Charge transfer with three strictly correlated electrons on 8 sites of a kagome lattice

A finite lattice model has three electrons, at most one per site. Along two unit vectors at 60°, the sites are A (3,0), B (3,1), C (1,2), D (3,2), E (4,2), F (1,3), G (0,4), H (1,4):

    A
     B
  C   D E
   F
  G H

The Coulomb pair energy 60/r is rounded to w = 60, 35, 30, 23, 20, 17, 17 at squared distances r² = 1, 3, 4, 7, 9, 12, 13. For 0 ≤ x ≤ 0.6 the mean occupations are ρ = A 0.6 − x, B x, C 0.3, D x, E 0.1 + x, F 0.8 − x, G 0.8 − x, H 0.4. A plan is a mixture of configurations (lists of occupied sites) with these means, and V(x) is the least mean repulsion of any plan.

The pair energies are
   B  C  D  E  F  G  H
A 60 30 30 23 23 17 17
B    35 60 35 30 20 23
C       30 20 60 35 30
D          60 35 23 30
E             23 17 23
F                60 60
G                   60

Lower bounds. For a potential u on the sites, let c be the least of repulsion minus summed u over the 56 configurations. Averaging over a plan gives V(x) ≥ c + Σ u_i ρ_i(x), a line of slope u_B + u_D + u_E − u_A − u_F − u_G. Each u below is optimal at the stated x, and a configuration that attains c is in brackets.
1. At x = 0, u = (0, 10, 50, 16, 0, 78, 53, 53) has c = 100 − 131 = −31 (AFG) and Σuρ = 141 − 105x, so V ≥ 110 − 105x.
2. At x = 0.6, u = (0, 36, 13, 65, 33, 20, 3, 13) has c = 77 − 78 = −1 (ADH) and Σuρ = 30.8 + 111x, so V ≥ 29.8 + 111x.
3. Lines 1 and 2 cross at x ≈ 0.37, where u = (0, 19, 17, 26, 9, 47, 31, 34) has c = 70 − 57 = 13 (ADG) and Σuρ = 82 − 24x, so V ≥ 95 − 24x.
4. Lines 1 and 3 cross at x ≈ 0.19, where u = (0, 11, 18, 17, 1, 46, 38, 39) has c = 70 − 55 = 15 (ADG) and Σuρ = 88.3 − 55x, so V ≥ 103.3 − 55x.
5. Lines 2 and 3 cross at x ≈ 0.48, where u = (0, 19, 13, 47, 30, 46, 30, 37) has c = 70 − 77 = −7 (ADG) and Σuρ = 82.5 + 20x, so V ≥ 75.5 + 20x.
6. Lines 1 and 4 cross at x ≈ 0.13, where u = (0, 10, 32, 16, 0, 60, 53, 53) has c = 100 − 113 = −13 (AFG) and Σuρ = 121.2 − 87x, so V ≥ 108.2 − 87x.
7. Lines 3 and 4 cross at x ≈ 0.27, where u = (0, 13, 17, 20, 3, 47, 31, 34) has c = 70 − 51 = 19 (ADG) and Σuρ = 81.4 − 42x, so V ≥ 100.4 − 42x.
8. Lines 3 and 5 cross at x ≈ 0.44, where u = (0, 19, 14, 29, 12, 47, 31, 37) has c = 70 − 60 = 10 (ADG) and Σuρ = 82.6 − 18x, so V ≥ 92.6 − 18x.
9. Lines 2 and 5 cross at x ≈ 0.50, where u = (0, 35, 13, 63, 32, 19, 3, 12) has c = 77 − 75 = 2 (ADH) and Σuρ = 29.5 + 108x, so V ≥ 31.5 + 108x.
10. Lines 4 and 6 cross at x ≈ 0.15, where u = (0, 10, 18, 16, 0, 46, 39, 39) has c = 70 − 55 = 15 (ADG) and Σuρ = 89 − 59x, so V ≥ 104 − 59x.
11. Lines 4 and 7 cross at x ≈ 0.22, where u = (0, 11, 18, 17, 1, 46, 31, 32) has c = 70 − 48 = 22 (ADG) and Σuρ = 79.9 − 48x, so V ≥ 101.9 − 48x.
12. Lines 7 and 11 cross at x = 0.25, where u = (0, 12, 18, 19, 2, 47, 31, 33) has c = 70 − 50 = 20 (ADG) and Σuρ = 81.2 − 45x, so V ≥ 101.2 − 45x.

Upper bounds. At both ends, and wherever the highest line changes, a plan attains it:
x = 0: 0.5 AFG + 0.2 CGH + 0.1 AFH + 0.1 CFH + 0.1 EFG costs 0.5·100 + 0.2·125 + 0.1·100 + 0.1·150 + 0.1·100 = 110.
Lines 1 and 6, x = 1.8/18 = 0.1: 0.3 AFH + 0.2 AFG + 0.1 BFG + 0.1 CDG + 0.1 CEG + 0.1 CGH + 0.1 EFG costs 0.3·100 + 0.2·100 + 0.1·110 + 0.1·88 + 0.1·72 + 0.1·125 + 0.1·100 = 99.5.
Lines 6 and 10, x = 4.2/28 = 0.15: 0.35 AFH + 0.15 CDG + 0.15 CEG + 0.1 AFG + 0.1 BFG + 0.1 EFG + 0.05 BGH costs 0.35·100 + 0.15·88 + 0.15·72 + 0.1·100 + 0.1·110 + 0.1·100 + 0.05·103 = 95.15.
Lines 10 and 4, x = 0.7/4 = 0.175: 0.375 AFH + 0.175 CEG + 0.15 BFG + 0.125 CDG + 0.1 EFG + 0.05 ADG + 0.025 BGH costs 0.375·100 + 0.175·72 + 0.15·110 + 0.125·88 + 0.1·100 + 0.05·70 + 0.025·103 = 93.675.
Lines 4 and 11, x = 1.4/7 = 0.2: 0.3 AFH + 0.2 BFG + 0.1 ADG + 0.1 CDG + 0.1 CEG + 0.1 CEH + 0.1 EFG costs 0.3·100 + 0.2·110 + 0.1·70 + 0.1·88 + 0.1·72 + 0.1·73 + 0.1·100 = 92.3.
Lines 11 and 12, x = 0.7/3 = 7/30: 7/30 BFG + 0.2 AFH + 0.2 CEH + 2/15 ADG + 0.1 CDG + 0.1 EFG + 1/30 AEF costs (7/30)·110 + 0.2·100 + 0.2·73 + (2/15)·70 + 0.1·88 + 0.1·100 + (1/30)·69 = 90.7.
Lines 12 and 7, x = 0.8/3 = 4/15: 4/15 BFG + 0.2 CEH + 1/6 ADG + 0.1 AFH + 0.1 CDH + 0.1 EFG + 1/15 AEF costs (4/15)·110 + 0.2·73 + (1/6)·70 + 0.1·100 + 0.1·90 + 0.1·100 + (1/15)·69 = 89.2.
Lines 7 and 3, x = 5.4/18 = 0.3: 0.2 ADG + 0.2 BFG + 0.2 CEH + 0.1 AEF + 0.1 BFH + 0.1 CDH + 0.1 EFG costs 0.2·70 + 0.2·110 + 0.2·73 + 0.1·69 + 0.1·113 + 0.1·90 + 0.1·100 = 87.8.
Lines 3 and 8, x = 2.4/6 = 0.4: 0.3 CDH + 0.2 BEG + 0.1 ADG + 0.1 AEF + 0.1 BEF + 0.1 BFH + 0.1 EFG costs 0.3·90 + 0.2·72 + 0.1·70 + 0.1·69 + 0.1·88 + 0.1·113 + 0.1·100 = 85.4.
Lines 8 and 5, x = 17.1/38 = 0.45: 0.3 CDH + 0.25 BEF + 0.2 BEG + 0.15 ADG + 0.1 EFH costs 0.3·90 + 0.25·88 + 0.2·72 + 0.15·70 + 0.1·106 = 84.5.
Lines 5 and 9, x = 44/88 = 0.5: 0.3 BEF + 0.3 CDH + 0.2 BEG + 0.1 ADH + 0.1 DEG costs 0.3·88 + 0.3·90 + 0.2·72 + 0.1·77 + 0.1·100 = 85.5.
Lines 9 and 2, x = 1.7/3 = 17/30: 7/30 BEF + 0.2 BEH + 1/6 CDH + 2/15 BDG + 2/15 CDE + 0.1 DEG + 1/30 ADH costs (7/30)·88 + 0.2·81 + (1/6)·90 + (2/15)·103 + (2/15)·110 + 0.1·100 + (1/30)·77 = 92.7.
x = 0.6: 0.2 BEF + 0.2 BEH + 0.2 CDE + 0.1 BDG + 0.1 BDH + 0.1 CDH + 0.1 DEG costs 0.2·88 + 0.2·81 + 0.2·110 + 0.1·103 + 0.1·113 + 0.1·90 + 0.1·100 = 96.4.
Mixing neighbouring plans attains it in between, so V is exact throughout. Its greatest sag below its end-to-end chord is 15.53, and relative to that the largest gap was 97% with 2 lines, 16% with 3, 11% with 4, 3.9% with 5, 3.7% with 6, 1.7% with 7, 1.2% with 8, 1.0% with 9 or 10 and 0.32% with 11.

At a kink two potentials are optimal, so their difference stops a combination of counts n from fluctuating:
x | slope | in every optimal plan
0.1 | −105 → −87 | n(CF) = 1
0.15 | −87 → −59 | n(ABDE) = 1
0.175 | −59 → −55 | n(BDE) − n(G) = 0
0.2 | −55 → −48 | n(GH) = 1
7/30 | −48 → −45 | n(D) − n(ACG) = −1
4/15 | −45 → −42 | 2n(C) + n(AFG) = 2
0.3 | −42 → −24 | n(BDE) = 1
0.4 | −24 → −18 | n(DEH) − n(C) = 1
0.45 | −18 → 20 | 19n(DE) + n(ABH) = 20
0.5 | 20 → 108 | 43n(BD) + 29n(E) + 27n(AC) + 2n(H) = 72, and also n(BD) = 1
17/30 | 108 → 111 | n(D) − n(ACG) = 0
For any bias b between 20 and 108, V(x) − bx is least at x = 0.5.